The vorticity at which a superconducting disc nucleates in a non-uniform field

The linearized Ginzburg–Landau operator H = (−i∇ − A)² + 4r² acts on the continuum disc r < 1, with ∂ψ/∂r = 0 at r = 1. The field is B = 6 − 16r², plus a line of 0.5 flux quanta at the centre, where ψ vanishes, so A_φ = 0.5/r + 3r − 4r³. Which angular factor e^(imφ) has the lowest level E, and what is E?

Bounds are rounded outwards (lower ones down, upper ones up). Gaps come from the printed numbers.

The enclosed flux is Φ = 0.5 + 3r² − 4r⁴ quanta, and sector m has the potential (m − Φ)²/r² + 4r². Since −0.5 ≤ Φ ≤ 1.0625, any m < −1 or m > 2 has a higher potential everywhere than the nearer of those two, and can't be lowest. Put x = r² and write the radial function as r^|m − 0.5| f(x). For f > 0 obeying the boundary conditions, a sector's lowest level lies within the range of Hf/f (Barta). When its numerator and denominator are expanded in x^j(1 − x)^(n − j), with n the larger degree, Hf/f is a weighted mean of the ratios of their coefficients. Numerical solutions suggest separating the sectors at 4.2.

m = 1: Hf = −4x f″ − 6f′ − (3 − 17x + 24x² − 16x³)f, with f′(1) = −(1/4)f(1).
  f = 8 − 9x + 9x² − 6x³ + 2x⁴, f′ = −9 + 18x − 18x² + 8x³,
  Hf/f = (30 − 17x − 120x² + 371x³ − 468x⁴ + 322x⁵ − 144x⁶ + 32x⁷)/(8 − 9x + 9x² − 6x³ + 2x⁴).
The ratios are 30/8 ≈ 3.75, 193/47 ≈ 4.11, 408/123 ≈ 3.32, 566/184 ≈ 3.08, 526/168 ≈ 3.13, 319/93 ≈ 3.43, 88/29 ≈ 3.03, 6/4 ≈ 1.50, all below 4.2.

m = −1: Hf = −4x f″ − 10f′ + (9 + x − 24x² + 16x³)f, with f′(1) = −(3/4)f(1).
  f = 7 − 3x, f′ = −3,
  Hf/f = (93 − 20x − 171x² + 184x³ − 48x⁴)/(7 − 3x).
The ratios are 93/7 ≈ 13.29, 352/25 ≈ 14.08, 327/33 ≈ 9.91, 154/19 ≈ 8.11, 38/4 ≈ 9.50, all above 4.2.

m = 0: Hf = −4x f″ − 6f′ + (3 + 9x − 24x² + 16x³)f, with f′(1) = −(1/4)f(1).
  f = 5 − 2x + 3x² − 3x³ + x⁴, f′ = −2 + 6x − 9x² + 4x³,
  Hf/f = (27 − 21x − 3x² + 74x³ − 128x⁴ + 129x⁵ − 72x⁶ + 16x⁷)/(5 − 2x + 3x² − 3x³ + x⁴).
The ratios are 27/5 ≈ 5.40, 168/33 ≈ 5.09, 438/96 ≈ 4.56, 689/157 ≈ 4.39, 663/154 ≈ 4.31, 411/90 ≈ 4.57, 146/29 ≈ 5.03, 22/4 ≈ 5.50, all above 4.2.

m = 2: Hf = −4x f″ − 10f′ − (9 − 25x + 24x² − 16x³)f, with f′(1) = −(3/4)f(1).
  f = 14 − 20x + 13x² − 3x³, f′ = −20 + 26x − 9x²,
  Hf/f = (74 + 166x − 791x² + 1056x³ − 707x⁴ + 280x⁵ − 48x⁶)/(14 − 20x + 13x² − 3x³).
The ratios are 74/14 ≈ 5.29, 610/64 ≈ 9.53, 1149/123 ≈ 9.34, 1032/129 ≈ 8.00, 485/79 ≈ 6.14, 144/27 ≈ 5.33, 30/4 ≈ 7.50, all above 4.2.

So the ground state has m = 1. Polynomials fitted to flatten Hf/f about the numerical energies, checked exactly, for it and for m = 0, which lies about 1.64 higher:
degree | E ≥ | E ≤ | m = 0 level ≥ | ≤ | E's gap/splitting | seconds
3 | 2.3 | 3.8 | 4.2 | 5.4 | 0.91 | 0.008
4 | 3.05 | 3.30 | 4.797 | 4.855 | 0.15 | 0.01
6 | 3.1813 | 3.1890 | 4.8258 | 4.8288 | 0.0047 | 0.02
8 | 3.18517 | 3.18538 | 4.827268 | 4.827304 | 1.3e-4 | 0.02
11 | 3.18527247 | 3.18527301 | 4.82728579 | 4.82728604 | 3.3e-7 | 0.03

The candidate sectors' lowest levels are about 10.169 (m = −1), 4.827 (m = 0), 3.185 (m = 1) and 7.399 (m = 2).

The lowest sector as B is scaled, with the flux line fixed:
factor | m | lower | upper
0.3 | 1 | 3.3584 | 3.3585
0.55 | 1 | 3.2434 | 3.2435
0.85 | 1 | 3.1830 | 3.1831
1 | 1 | 3.1852 | 3.1853
1.1 | 1 | 3.1989 | 3.1990
So E is lower at factor 0.55 than at 0.3, although the field is stronger.